Sums of squares for a spin-½ chain of period two with XZZ, YY, X and Z terms

Each cell n ∈ ℤ has two spins ½, with Pauli matrices (Xₙ, Yₙ, Zₙ) and (X′ₙ, Y′ₙ, Z′ₙ), and

H = Σₙ [−X′ₙZₙ₊₁Z′ₙ₊₁ − 0.5 (YₙY′ₙ + X′ₙ) + 0.25 Z′ₙ].

Bound the ground-state energy per cell, e, by writing H as a constant plus squares.

Bounds are rounded outwards (lower ones down, upper ones up), but values after ≈ are rounded to the nearest. Gaps come from the printed numbers.

Term by term, e ≥ −2.25. Anticommuting terms do better, with a term shared among its translates where that helps: (−0.5Y₁Y′₁ − 0.5X′₁ + 0.25Z′₁)² = 0.5625 and (−0.5X′₁Z₂Z′₂ − 0.5X′₂Z₃Z′₃)² = 0.5, so e ≥ −0.75 − √0.5 ≥ −1.458.

A square A†A has a nonnegative mean, and a Pauli string's lies in [−1, 1]. Write ≃ for equality once summed over translates.
A = 4 − 3X′₂ − iZ₂Y′₂ − 3X′₁Z₂Z′₂ has A†A = 35 − 24X′₂ − 6Z₂Z′₂ + 6X′₁X′₂ − 24X′₁Z₂Z′₂ ≃ 35 − 24X′₁ − 6Z₁Z′₁ + 6X′₁X′₂ − 24X′₁Z₂Z′₂.
B = 7 − X′₁ + 2Z′₁ − 4Y₁Y′₁ + iZ₂Y′₂ − 5X′₁Z₂Z′₂ has B†B = 96 − 14X′₁ + 28Z′₁ − 56Y₁Y′₁ + 10Z₂Z′₂ − 10X′₁X′₂ − 70X′₁Z₂Z′₂ ≃ 96 − 14X′₁ + 28Z′₁ − 56Y₁Y′₁ + 10Z₁Z′₁ − 10X′₁X′₂ − 70X′₁Z₂Z′₂.
The summand of H is then ≃ (1/64) A†A + (1/112) B†B − 629/448 + (1/224) Z₁Z′₁ − (1/224) X′₁X′₂, so e ≥ −629/448 − 1/224 − 1/224 = −633/448 ≈ −1.4129.

Matrix-product states of bond dimension χ give e ≤ −1.296 (χ = 2) and −1.2993 (χ = 4 to 32). From its unrounded means, the best has ⟨A†A⟩ = 3.1 and ⟨B†B⟩ = 6.2. With their weights these contribute 0.048 + 0.055 = 0.103 to its excess of about 0.114 over −633/448, and the leftover strings the rest. The best product state found has −1.0365, which puts the correlation energy at about 0.2628. Gaps to −1.2993 below are fractions of that.

A semidefinite program finds the best squares built from all strings, of limited length, in a window of sites (ordered 1, 1′, 2, …), with leftover terms of H bounded by their size:

most factors | most sites spanned | window | strings | e ≥ | gap | time
1 | 1 | 4 | 13 | −1.75001 | 172% | 0.02 s
1 | 1 | 12 | 37 | −1.75001 | 172% | 0.04 s
2 | 2 | 4 | 40 | −1.401 | 39% | 0.04 s
2 | 2 | 10 | 112 | −1.344 | 17% | 1 s
2 | 3 | 6 | 100 | −1.341 | 16% | 0.5 s
3 | 3 | 4 | 112 | −1.401 | 39% | 0.3 s
3 | 3 | 6 | 208 | −1.3090 | 3.7% | 5 s
2 | 3 | 10 | 184 | −1.331 | 12% | 8 s

So −1.3090 ≤ e ≤ −1.2993. The lower bound comes from the row (3, 3, 6), by a separate certificate that is not printed. The row (2, 3, 6) falls from −1.341 to −1.365 when the squares may not use ZₙY′ₙ anywhere, −1.365 without YₙZ′ₙ, −1.359 without X′ₙ, −1.358 without ZₙZ′ₙ, −1.352 without Y′ₙ, −1.345 without Y′ₙZₙ₊₁, −1.345 without Z′ₙZ′ₙ₊₁ and −1.344 without X′ₙXₙ₊₁. Other strings, which it uses no more than these, were not tested.

uncertified mean | best row's optimum | trial state
X′ₙZₙ₊₁Z′ₙ₊₁ | 0.601 | 0.580
YₙY′ₙ | 0.605 | 0.615
X′ₙ | 0.660 | 0.669
Z′ₙ | −0.303 | −0.307
ZₙZ′ₙ | 0.677 | 0.688
X′ₙX′ₙ₊₁ | 0.329 | 0.364